Casimir inequalities for the spin-(1, ½, 1) Heisenberg chain of linked triangles

Each cell n ∈ ℤ has spins aₙ, bₙ and cₙ of lengths 1, ½ and 1 (ħ = 1), and

H = Σₙ [aₙ·bₙ + bₙ·cₙ + aₙ·cₙ + cₙ·aₙ₊₁].

Bound the ground-state energy per cell, e, in exact rationals by adding angular momenta.

Bounds and percentage ranges are rounded outwards (lower ends down, upper ends up), but a fraction's decimal after ≈ is rounded to the nearest. The gap and percentages come from the printed bounds.

Averaged over n, let x = ⟨aₙ·bₙ + bₙ·cₙ⟩/2, y = ⟨aₙ·cₙ⟩ and z = ⟨cₙ·aₙ₊₁⟩, so that e = 2x + y + z. A block here is two groups of spins, with one coupling inside each and one between them. The pairs in a group of total length A add up to [A(A + 1) − Σs(s + 1)]/2, and groups of lengths A ≥ B have a scalar product in [−B(A + 1), AB]. A block's lowest level, averaged over its images under the lattice's symmetries, is a linear inequality on the means, and a linear program combines these.

Single bonds give x ≥ −1, y ≥ −2 and z ≥ −2, so e ≥ −2 − 2 − 2 = −6.

Blocks of three spins:
- (a₁ + b₁ + c₁)² ≥ 3/4 (spin ½ or more) puts its three pairs' sum at or above (3/4 − 2×2 − 3/4)/2, so 2x + y ≥ −2 (the last optimum had −4).
Then e = (2x + y) + z ≥ −2 − 2 = −4. An optimal point is x = −1/2, y = −1, z = −2. Such blocks of four, five or six gain nothing in x, y and z alone.

Bring in the uncoupled p = ⟨bₙ·aₙ₊₁ + cₙ·bₙ₊₁⟩/2 and q = ⟨aₙ·aₙ₊₁ + cₙ·cₙ₊₁⟩/2, which must cancel in the end:
- With a₁ + b₁ + a₂ of length ½, 3/2 or 5/2, 5 c₁·(a₁ + b₁ + a₂) + 2 (a₁·b₁ + a₁·a₂ + b₁·a₂) is at least −5 − 4 = −9, −25/2 − 1 = −27/2 or −35/2 + 4 = −27/2, so 7x + 5y + 5z + 2p + 2q ≥ −27/2.
- With a₁ + a₂ and b₁ + c₁ of lengths (0, ½), (0, 3/2), (1, ½), (1, 3/2), (2, ½) or (2, 3/2), 4 (a₁ + a₂)·(b₁ + c₁) + a₁·a₂ + 8 b₁·c₁ is at least −10, 2, −13, −7, −13 or −13, so 12x + 4y + 4z + 4p + q ≥ −13.
- With a₁ + b₁ of length ½ or 3/2, −3 a₂·(a₁ + b₁) + 2 a₁·b₁ is at least −3/2 − 2 = −7/2 or −9/2 + 1 = −7/2, so 2x − 3p − 3q ≥ −7/2.
- b₁·a₂ ≤ ½×1, so p ≤ 1/2.
Then e = (7/45)(7x + 5y + 5z + 2p + 2q) + (1/18)(12x + 4y + 4z + 4p + q) + (11/90)(2x − 3p − 3q) − (1/6)p ≥ −21/10 − 13/18 − 77/180 − 1/12 = −10/3 ≈ −3.3333. An optimal point is x = −1/2, y = −1, z = −4/3, p = 1/2, q = 1/3.

All two-group blocks of up to six among seven consecutive spins (ordered a₁, b₁, c₁, a₂, …), with 12 unknowns, give e ≥ −222/67 ≈ −3.3134 from 6 inequalities, a separate certificate that is not printed. The uncoupled p and q were picked with hindsight, by trying subsets of the means in this program's certificate.

From above, take products of blocks in which two groups at full length are coupled to their least total spin. The projection theorem gives the moments, and a bond between blocks has their product. Periods of 1, 2 and 3 cells were searched.
- Single spins, repeated every cell: point a₁ up and b₁, c₁ down. Then x = (−1/2 + 1/2)/2 = 0, y = −1 and z = −1, so e ≤ −2.
- Pairs, repeated every two cells: couple a₁ with b₁ to total spin ½, pointing up, so that ⟨a₁·b₁⟩ = −1, ⟨aᶻ₁⟩ = 2/3 and ⟨bᶻ₁⟩ = −1/6; likewise c₂ with b₂, pointing down; point a₂ up and c₁ down. Then x = (−2×1 + 2×1/6)/4 = −5/12, y = −2/3 and z = (−1 − 4/9)/2 = −13/18, so e ≤ −20/9 ≈ −2.2222.
- Up to five spins, repeated every two cells: couple b₁ + a₂ (spin 3/2) with c₁ + b₂ (spin 3/2) to a singlet, so that, for example, ⟨b₁·b₂⟩ = −5/12, ⟨c₁·a₂⟩ = −5/3 and ⟨b₁·c₁⟩ = −5/6; couple c₂ with a₃ to a singlet, so that ⟨c₂·a₃⟩ = −2. Then x = (2×0 − 2×5/6)/4 = −5/12, y = 0 and z = (−5/3 − 2)/2 = −11/6, so e ≤ −8/3 ≈ −2.6667.

Numerically, locally translation-invariant density matrices on 8 spins certify e ≥ −3.118 (0.8 s for the best cluster tried), and a matrix-product state of bond dimension 32 certifies e ≤ −3.045 (2 s). The gap between the rational bounds −222/67 (from all two-group blocks) and −8/3 is 0.647, about 21% of |e| ≈ 3.045. By the numerical bounds, the rational lower bound's own error is 30 to 42% of that gap.

The matrix-product state has x = −0.271, y = −1.144, z = −1.360, p = 0.185 and q = 0.588 (uncertified). Its excess over −10/3, which includes its own error, is the sum of each inequality's slack times its multiplier:

inequality | slack | multiplier | product
7x + 5y + 5z + 2p + 2q ≥ −27/2 | 0.629 | 7/45 | 0.098
12x + 4y + 4z + 4p + q ≥ −13 | 1.060 | 1/18 | 0.059
2x − 3p − 3q ≥ −7/2 | 0.639 | 11/90 | 0.078
p ≤ 1/2 | 0.315 | 1/6 | 0.053

These products, from the rounded means, add up to 0.288.